A one-dimensional cluster A₂B₂C with contact forces

The real line holds two bosons A of mass 1, two bosons B of mass 1 and one particle C of mass 1. H = Σpᵢ²/2mᵢ + Σgᵢⱼδ(xᵢ − xⱼ) over ten pairs (ħ = 1), where g(AA) = −2, g(AB) = −1, g(AC) = −1, g(BB) = −1 and g(BC) = −2. Is A₂B₂C stable, and where is the bottom E of its spectrum?

Decimal bounds, including those on the margin of stability, are rounded outwards (lower ones down, upper ones up). Percentages come from the printed bounds.

A pair of reduced mass μ has the cusp exp(−κ|x|), with κ = −μg: κ(AA) = 2 × 1/2 = 1, κ(AB) = 1 × 1/2 = 1/2, κ(AC) = 1 × 1/2 = 1/2, κ(BB) = 1 × 1/2 = 1/2 and κ(BC) = 2 × 1/2 = 1. So A₂ is bound at −½ × 1 × 2 = −1, AB is bound at −½ × 1/2 × 1 = −1/4, AC is bound at −½ × 1/2 × 1 = −1/4, B₂ is bound at −½ × 1/2 × 1 = −1/4 and BC is bound at −½ × 1 × 2 = −1.

Hall–Post: the internal kinetic energy is the sum of the pairs' relative ones with weights (mᵢ + mⱼ)/5, and each weight divides that pair's energy. That gives E ≥ −1/(2/5) − 4 × (1/4)/(2/5) − 2 × (1/4)/(2/5) − (1/4)/(2/5) − 2 × 1/(2/5) = −95/8 = −11.8750.

Barta: E is at least the least Hψ/ψ of any positive ψ. The product ψ of the ten cusps cancels every δ, and decays in each gap at the rate a = Σκ of the pairs spanning it. With vᵢ = −∂ᵢ ln ψ/mᵢ, the 16 orderings up to reflection have
ordering | a | v | Hψ/ψ = −Σ½mv² | probability
AABBC | 5/2, 3, 7/2, 3 | −5/2, −1/2, −1/2, 1/2, 3 | −8 | 40/479
AABCB | 5/2, 3, 7/2, 5/2 | −5/2, −1/2, −1/2, 1, 5/2 | −7 | 48/479
AACBB | 5/2, 3, 4, 5/2 | −5/2, −1/2, −1, 3/2, 5/2 | −8 | 42/479
ABABC | 5/2, 4, 7/2, 3 | −5/2, −3/2, 1/2, 1/2, 3 | −9 | 30/479
ABACB | 5/2, 4, 7/2, 5/2 | −5/2, −3/2, 1/2, 1, 5/2 | −8 | 36/479
ABBAC | 5/2, 4, 9/2, 3 | −5/2, −3/2, −1/2, 3/2, 3 | −10 | 70/1437
ABBCA | 5/2, 4, 9/2, 5/2 | −5/2, −3/2, −1/2, 2, 5/2 | −19/2 | 28/479
ABCAB | 5/2, 4, 4, 5/2 | −5/2, −3/2, 0, 3/2, 5/2 | −17/2 | 63/958
ABCBA | 5/2, 4, 4, 5/2 | −5/2, −3/2, 0, 3/2, 5/2 | −17/2 | 63/1916
ACABB | 5/2, 9/2, 4, 5/2 | −5/2, −2, 1/2, 3/2, 5/2 | −19/2 | 28/479
ACBAB | 5/2, 9/2, 4, 5/2 | −5/2, −2, 1/2, 3/2, 5/2 | −19/2 | 28/479
BAABC | 5/2, 4, 7/2, 3 | −5/2, −3/2, 1/2, 1/2, 3 | −9 | 30/479
BAACB | 5/2, 4, 7/2, 5/2 | −5/2, −3/2, 1/2, 1, 5/2 | −8 | 36/479
BABAC | 5/2, 4, 9/2, 3 | −5/2, −3/2, −1/2, 3/2, 3 | −10 | 70/1437
BACAB | 5/2, 4, 4, 5/2 | −5/2, −3/2, 0, 3/2, 5/2 | −17/2 | 63/1916
BBAAC | 5/2, 4, 9/2, 3 | −5/2, −3/2, −1/2, 3/2, 3 | −10 | 70/1437
The least value, in ABBAC, BABAC and BBAAC, proves E ≥ −10. The probabilities go as 1/Πa, halved for ABCBA and BACAB with no separate mirror image, and averaging gives E ≤ −8283/958 ≤ −8.6461.

The v need not be a gradient. Squaring ∂ᵢ + mᵢvᵢ proves E ≥ −max Σ½mv² whenever the separation speeds of two neighbours, before and after their exchange, add up to at least −2g: 4 for AA, 2 for AB, 2 for AC, 2 for BB and 4 for BC. The optimum rounds to this, with v reversed and negated in mirror images.
ordering | v | Σ½mv²
AABBC | −2.67, −0.67, −0.34, 0.66, 3.04 | 8.6853
AABCB | −2.73, −0.73, −0.51, 1.17, 2.79 | 8.69945
AACBB | −2.7, −0.7, −0.75, 1.57, 2.57 | 8.70615
ABABC | −2.51, −1.37, 0.3, 0.64, 2.95 | 8.68955
ABACB | −2.56, −1.49, 0.29, 1.04, 2.73 | 8.69615
ABBAC | −2.42, −1.35, −0.35, 1.31, 2.81 | 8.7068
ABBCA | −2.38, −1.47, −0.47, 1.9, 2.4 | 8.7081
ABCAB | −2.51, −1.61, 0.14, 1.39, 2.57 | 8.7244
ABCBA | −2.45, −1.63, 0, 1.63, 2.45 | 8.6594
ACABB | −2.51, −1.7, 0.35, 1.44, 2.44 | 8.6699
ACBAB | −2.47, −1.8, 0.45, 1.36, 2.45 | 8.69775
BAABC | −2.43, −1.57, 0.43, 0.67, 2.89 | 8.67785
BAACB | −2.52, −1.59, 0.41, 0.95, 2.73 | 8.701
BABAC | −2.37, −1.44, −0.34, 1.42, 2.75 | 8.6925
BACAB | −2.56, −1.46, 0, 1.46, 2.56 | 8.6852
BBAAC | −2.38, −1.38, −0.48, 1.52, 2.71 | 8.72685
In AABCB, for instance, AA has 2 × 2 = 4, AB has 0.22 + 1.78 = 2 with ABACB, BC has 1.68 + 2.32 = 4 with AACBB and CB has 1.62 + 2.38 = 4 with AABBC. Hence E ≥ −8.72685.

For an upper bound, let the rate in a gap depend freely on the two groups that it separates: a = 2.5 for A–AB₂C, 2.6 for B–A₂BC, 2.9 for C–A₂B₂, 3.2 for A₂–B₂C, 4 for AB–ABC, 4.4 for AC–AB₂, 4 for B₂–A₂C and 3.6 for BC–A₂B.
ordering | probability, rounded to sum to 1 | v | Σ½mv² | contacts Σga
AABBC | 0.0821 | −2.5, −0.7, −0.4, 0.7, 2.9 | 7.900 | −5 − 3.2 − 3.6 − 5.8 = −17.6
AABCB | 0.0916 | −2.5, −0.7, −0.4, 1, 2.6 | 7.330 | −5 − 3.2 − 7.2 − 5.2 = −20.6
AACBB | 0.0824 | −2.5, −0.7, −0.8, 1.4, 2.6 | 8.050 | −5 − 3.2 − 8 − 2.6 = −18.8
ABABC | 0.0657 | −2.5, −1.5, 0.4, 0.7, 2.9 | 8.780 | −2.5 − 4 − 3.6 − 5.8 = −15.9
ABACB | 0.0733 | −2.5, −1.5, 0.4, 1, 2.6 | 8.210 | −2.5 − 4 − 3.6 − 5.2 = −15.3
ABBAC | 0.0538 | −2.5, −1.5, −0.4, 1.5, 2.9 | 9.660 | −2.5 − 4 − 4.4 − 2.9 = −13.8
ABBCA | 0.0623 | −2.5, −1.5, −0.4, 1.9, 2.5 | 9.260 | −2.5 − 4 − 8.8 − 2.5 = −17.8
ABCAB | 0.0659 | −2.5, −1.5, 0, 1.4, 2.6 | 8.610 | −2.5 − 8 − 4 − 2.6 = −17.1
ABCBA | 0.0343 | −2.5, −1.5, 0, 1.5, 2.5 | 8.500 | −2.5 − 8 − 8 − 2.5 = −21
ACABB | 0.0599 | −2.5, −1.9, 0.4, 1.4, 2.6 | 9.370 | −2.5 − 4.4 − 4 − 2.6 = −13.5
ACBAB | 0.0599 | −2.5, −1.9, 0.4, 1.4, 2.6 | 9.370 | −2.5 − 8.8 − 4 − 2.6 = −17.9
BAABC | 0.0632 | −2.6, −1.4, 0.4, 0.7, 2.9 | 8.890 | −2.6 − 8 − 3.6 − 5.8 = −20
BAACB | 0.0705 | −2.6, −1.4, 0.4, 1, 2.6 | 8.320 | −2.6 − 8 − 3.6 − 5.2 = −19.4
BABAC | 0.0517 | −2.6, −1.4, −0.4, 1.5, 2.9 | 9.770 | −2.6 − 4 − 4.4 − 2.9 = −13.9
BACAB | 0.0317 | −2.6, −1.4, 0, 1.4, 2.6 | 8.720 | −2.6 − 4 − 4 − 2.6 = −13.2
BBAAC | 0.0517 | −2.6, −1.4, −0.4, 1.5, 2.9 | 9.770 | −2.6 − 4 − 8.8 − 2.9 = −18.3
The unrounded entries give E ≤ −8.6662, and sums of 3, 8 and 24 such functions, with identical particles told apart and then symmetrized, give −8.6739, −8.6789 and −8.6819 (2.5 s).

Against E ≤ −8.6819, relative gaps are 37% for Hall–Post, 15% for Barta and 0.17% for the unrounded v, whose bound is −8.6968 (40 ms). Uncertified, the optimum's multipliers (and the trial state) give probability 0.081 (0.087) to AABCB, 0.078 (0.080) to AACBB and 0.075 (0.076) to AABBC, the trial state's three likeliest orderings, while ⟨δ⟩ is 1.43 (1.43) for AA, 1.21 (1.22) for AB, 1.26 (1.26) for AC, 1.23 (1.24) for BB and 1.48 (1.48) for BC.

The same bound on the fragments gives thresholds of at least −4.6533 for A + AB₂C, at least −4.5972 for B + A₂BC, at least −3.8728 for A₂ + B₂C, at least −3.5295 for C + A₂B₂, at least −2.8832 for BC + A₂B, at least −2.1332 for AB + ABC, at least −2.1332 for B₂ + A₂C and −5/4 for AC + AB₂. So A₂B₂C is stable, by at least 4.0286, or about 46% of |E|.